Band minimum with Raman-type spin–orbit coupling, in a hexagonal lattice with plane group p3

A spin-½ particle in the infinite plane has H = p² + 0.3 p₁σy + 0.05 σz + V, where p₁ and p₂ are the components of −i∇ along ∇x and across it (on the side of ∇y), and

V = −0.3 C₁ + 0.2 C₂
C₁ = sin x − sin y − sin(x − y)
C₂ = sin(2x − y) − sin(x − 2y) − sin(x + y)

The coordinates are the phases bᵢ·r of the cell's reciprocal basis, so ∇² = ∂x² + ∂x∂y + ∂y², with energies in units of ħ²b₁²/2m. Reciprocal vectors G = (h, j) have integer entries, and |G|² = h² + hj + j². Bound its least energy E₁ over all Bloch vectors. Γ is the point k = 0.

Bounds are rounded outwards (lower ones down, upper ones up), and squared distances are rounded up. Percentages come from the printed numbers.

Term by term V ≥ −(0.3×3 + 0.2×3) = −1.5, and subdividing the cell proves V ≥ v = −0.78. First bound E₀, the least energy of p² + V, whose eigenfunction is positive and so fully symmetric.

function | t = p² | mean square
f₁ = 1 | 0 | 1
f₂ = cos x + cos y + cos(x − y) | 1 | 3/2
f₃ = sin x − sin y − sin(x − y) | 1 | 3/2
f₄ = cos(2x − y) + cos(x − 2y) + cos(x + y) | 3 | 3/2
f₅ = sin(2x − y) − sin(x − 2y) − sin(x + y) | 3 | 3/2
f₆ = cos 2x + cos 2y + cos(2x − 2y) | 4 | 3/2
f₇ = cos(3x − y) + cos(2x − 3y) + cos(x + 2y) | 7 | 3/2
f₈ = cos(3x − 2y) + cos(2x + y) + cos(x − 3y) | 7 | 3/2

C₁f₁ = f₃
C₂f₁ = f₅
Vf₁ = −0.3 f₃ + 0.2 f₅
C₁f₃ = (3/2) f₁ − f₂ + f₄ − (1/2) f₆
C₂f₃ = −(1/2) f₇ + (1/2) f₈
Vf₃ = −0.45 f₁ + 0.3 f₂ − 0.3 f₄ + 0.15 f₆ − 0.1 f₇ + 0.1 f₈

Orthogonal to f₁ and f₃, p² + V ≥ t + v ≥ 1 − 0.78 = 0.22. So E = −0.176 is a lower bound if the Schur complement of p² + V − E on f₁ and f₃ is nonnegative. Each other function lowers that by at most the product of its couplings over t + v − E, which leaves [[a, b], [b, c]], with
a = 0.176 − 0.06/2.396 ≥ 0.1509
c = 1.764 − 0.135/0.396 − 0.135/2.396 − 0.03375/3.396 − 0.03/6.396 ≥ 1.3521
b = −0.45
As a > 0 and ac ≥ b², E₀ ≥ −0.176. From above, f₁ + u f₃ has energy (−0.9 u + 1.5 u²)/(1 + 1.5 u²), and u = 0.27 gives E₀ ≤ −0.120. More functions give −0.14910 ≤ E₀ ≤ −0.14909.

Without V the least energy is min [p² − √(0.09 p² + 0.0025)] = −0.05, so E₁ ≥ −0.8300. Multiplying the minimizing spinor plane wave by that eigenfunction gives E₁ ≤ E₀ − 0.05 ≤ −0.1990. Completing squares, H = (p₁ + 0.15σy)² + p₂² − 0.0225 + 0.05σz + V. A gauge field, even a matrix one, can't bring the kinetic energy below that of the spinor's modulus, so this diamagnetic inequality gives E₁ ≥ E₀ − 0.0225 − 0.05 ≥ −0.2216. Or give a share s of p² to the spin terms and the rest to V, and add the two parts' least energies. These rows include the best of s = 0.1, 0.2, …, 0.9:

s | spin part ≥ | lattice part ≥ | E₁ ≥
0.1 | −0.2278 | −0.1641 | −0.3919
0.3 | −0.0834 | −0.2041 | −0.2875
0.5 | −0.0589 | −0.2650 | −0.3239

The zone is a polygon with corners (2/3, −1/3), (1/3, 1/3), (1/3, −2/3), (−1/3, 2/3), (−1/3, −1/3) and (−2/3, 1/3). Keep 146 spinor waves, and use H ≥ p² − 0.3 |p| − 0.83 on the rest, with |p| ≥ |G| − max |k|, in a Schur complement at energy 0.4, to get a lower matrix. Cut the domain into cells, and let μ be the lower matrix's least eigenvalue at k, which is at most the lowest band there. For any point c, μ − |k − c|² is concave in k, so its least value at the corners bounds the whole cell. With rounded entries, eight triangles give E₁ ≥ −0.3566:

corners | μ there | c | squared distance to c | least difference
(0, 0), (−1/3, −1/3), (−2/3, 1/3) | −0.2046, −0.1015, −0.1015 | (−0.23, 0) | 0.0529, 0.1563, 0.1563 | −0.2578
(0, 0), (−1/3, 2/3), (−2/3, 1/3) | −0.2046, −0.1015, −0.1015 | (−0.23, 0.23) | 0.0529, 0.1563, 0.1563 | −0.2578
(1/6, 1/6), (−1/3, 2/3), (0, 0) | −0.1711, −0.1015, −0.2046 | (−0.12, 0.23) | 0.0681, 0.1431, 0.0397 | −0.2446
(1/6, 1/6), (1/3, 1/3), (−1/3, 2/3) | −0.1711, −0.1015, −0.1015 | (0, 0.36) | 0.0330, 0.1030, 0.1030 | −0.2045
(2/3, −1/3), (−1/3, −1/3), (0, 0) | −0.1015, −0.1015, −0.2046 | (0.17, −0.33) | 0.2451, 0.2551, 0.0817 | −0.3566
(2/3, −1/3), (1/6, 1/6), (0, 0) | −0.1015, −0.1711, −0.2046 | (0.23, −0.12) | 0.1431, 0.0681, 0.0397 | −0.2446
(2/3, −1/3), (1/3, −2/3), (−1/3, −1/3) | −0.1015, −0.1015, −0.1015 | (0.17, −0.33) | 0.2451, 0.0851, 0.2551 | −0.3566
(2/3, −1/3), (1/3, 1/3), (1/6, 1/6) | −0.1015, −0.1015, −0.1711 | (0.36, 0) | 0.1030, 0.1030, 0.0330 | −0.2045

Ritz's value at Γ gives E₁ ≤ −0.204534. The slack is the distance to the best upper bound, as a share of E₀ − E₁ ≈ 0.0554. Now bisect the worst cell repeatedly, each half keeping its parent's bound if that is better. Here the corner values and distances aren't rounded.

method | E₁ ≥ | slack | time
diamagnetic | −0.2216 | 31% | –
sharing, s = 0.3 | −0.2875 | 150% | –
four triangles | −0.4348 | 416% | 87 ms
eight triangles | −0.3515 | 265% | 0.2 s
30 triangles | −0.2120 | 13% | 1.1 s
120 triangles | −0.204545 | 0.020% | 4.6 s

So −0.204545 ≤ E₁ ≤ −0.204534. The spin terms gain between 1.10 and 1.11 times what they do without V. At other couplings:

spin–orbit terms times | E₀ − E₁ | without V | a near-best k
0.5 | [0.0513, 0.0514] | 0.0500 | (0, 0)
1 | [0.0554, 0.0555] | 0.0500 | (0, 0)
1.5 | [0.0683, 0.0684] | 0.0630 | (−0.18, 0)